A pseudospin-9/2 Bose gas with collision energies 0, 3, 1, 1, 2: bounds for all particle numbers

N bosons share the 10 states of a pseudospin f = 9/2, such as the lowest Landau level of a sphere with 9 vortices. With n_F the number of pairs of total spin F = 1, 3, 5, 7, 9,
H = 3 n₃ + n₅ + n₇ + 2 n₉.
Bound the ground-state energy E_N for every N, and the energy per pair e = lim 2E_N/N².

Bounds are rounded outwards (lower ones down, upper ones up). Gaps and percentages come from the printed numbers.

The energy per pair is linear in the fractions x_F of pairs with each F, and any condensate bounds it from above. In one Zeeman state the x_F are squared Clebsch–Gordan coefficients, and the energies are about 2 for |9/2⟩, 1.529 for |7/2⟩, 1.424 for |5/2⟩, 1.846 for |3/2⟩ and 1.491 for |1/2⟩. The lowest has x = (0, 0, 21/65, 56/221, 36/85). Among all superpositions of two Zeeman states, the following have the two lowest interior minima. The state √p |7/2⟩ + √(1 − p) |−7/2⟩ has (26/17) p² + (26/17) (1 − p)² + (1763/1105) p(1 − p), which is 5143/4420 ≤ 1.164 at p = 1/2. The state √p |5/2⟩ + √(1 − p) |−3/2⟩ has at most (121/85) p² + 1.8463 (1 − p)² + 1.7935 p(1 − p), which is at most 1.236 at p = 0.643. A search over all 10 amplitudes finds nothing below the best of these, so e ≤ 1.164, with x ≈ (0.1485, 0.0228, 0.2513, 0.3110, 0.2664).

For k = 1, …, 9, the rank-k multipole's square, N + 2 Σ R_k(F) n_F with the 6j symbol R_k(F) = 10{9/2 9/2 F; 9/2 9/2 k}, isn't negative. So G_k = Σ R_k(F) x_F ≥ −1/(N − 1), which tends to 0. Minimizing over the x_F under such conditions bounds e from below. Start from e ≥ 0 at x₁ = 1, and each time impose the violated one that gains most. Bounds come from the unrounded minima.
1. G₁ = (−95 x₁ − 75 x₃ − 39 x₅ + 13 x₇ + 81 x₉)/99 is −95/99 there. Imposing G₁ ≥ 0 gives e ≥ 0.879, at x₁ = 13/108 and x₇ = 95/108. In its place, G₈ (which was −0.45) would give 0.656, G₃ (which was −0.76) would give 0.626 and G₅ (which was −0.39) would give 0.473.
2. G₃ = (−4550 x₁ + 555 x₃ + 2709 x₅ − 1568 x₇ + 1764 x₉)/6006 is −0.321 there. Imposing G₃ ≥ 0 gives e ≥ 1.055, at x₅ = 21/65, x₇ = 549/884 and x₉ = 19/340. In its place, G₂ (which was −0.32) would give 0.942 and G₈ (which was −0.036) would give 0.918.
3. G₂ = (58 x₁ + 23 x₃ − 19 x₅ − 32 x₇ + 36 x₉)/66 is −4/11 there. Imposing G₂ ≥ 0 gives e ≥ 1.100, at x₁ ≈ 0.136, x₅ ≈ 0.277, x₇ ≈ 0.350 and x₉ ≈ 0.237.
All 9 now hold. As Σ x_F = 1,
3 x₃ + x₅ + x₇ + 2 x₉ = 4117/3740 + (1383/1700) G₁ + (481/850) G₃ + (21/170) G₂ + (288/119) x₃,
so for every N, (4117/3740) N(N − 1) − (511/340) N ≤ 2E_N ≤ (5143/4420) N(N − 1).

Unrounded, the best condensate has, for k ≤ 8, G₁ = 0, G₂ ≈ 0.061, G₃ = 0, G₄ ≈ 0.19, G₅ = 0, G₆ ≈ 0.14, G₇ ≈ 0.16, G₈ ≈ 0.010. With its energy rounded up to 1.164, the excess of 0.064 over 1.1 comes from the certificate's terms (multiplier times value in the unrounded state), led by (288/119)·0.0228 for x₃ (86%) and (21/170)·0.0606 for G₂ (12%). The other 2% is rounding.

Any q of the bosons have at least the q-particle ground energy, so that energy per pair also bounds e. It can be taken for the plain H, or after subtracting the best multiples of the G_k.
q | levels | e ≥, plain | e ≥, with G_k | gap | time
2 | 5 | 0.000 | 1.100 | 17% | <1 ms
3 | 15 | 0.754 | 1.100 | 17% | 80 ms
4 | 43 | 0.807 | 1.100 | 17% | 0.2 s
6 | 227 | 0.964 | 1.109 | 14% | 1 s
8 | 910 | 1.024 | 1.121 | 11% | 3 s
Gaps are shares of 17/11 − 1.164, the gain over the mean pair energy. So 1.121 ≤ e ≤ 1.164, with the lower bound from the row q = 8, whose own certificate isn't printed. With the energy capped at that upper bound, the linear program proves that the optimal condensate has 0.108 ≤ x₁ ≤ 0.150 and a spin per boson, √(24.75 G₁), of at most 1.39.

At finite N, the bounds on E_N are:
N | ≥ (same certificate) | ≥ (linear program at this N) | ≤ (diagonalization) | ≤ (condensate)
5 | 7.2 | 7.4 | 9.6 | 11.7
6 | 12.0 | 12.0 | 14.5 | 17.5
8 | 24.8 | 24.8 | 28.7 | 32.6
9 | 32.8 | 32.8 | 37.9 | 41.9
12 | 63.6 | 63.6 | 71.1 | 76.8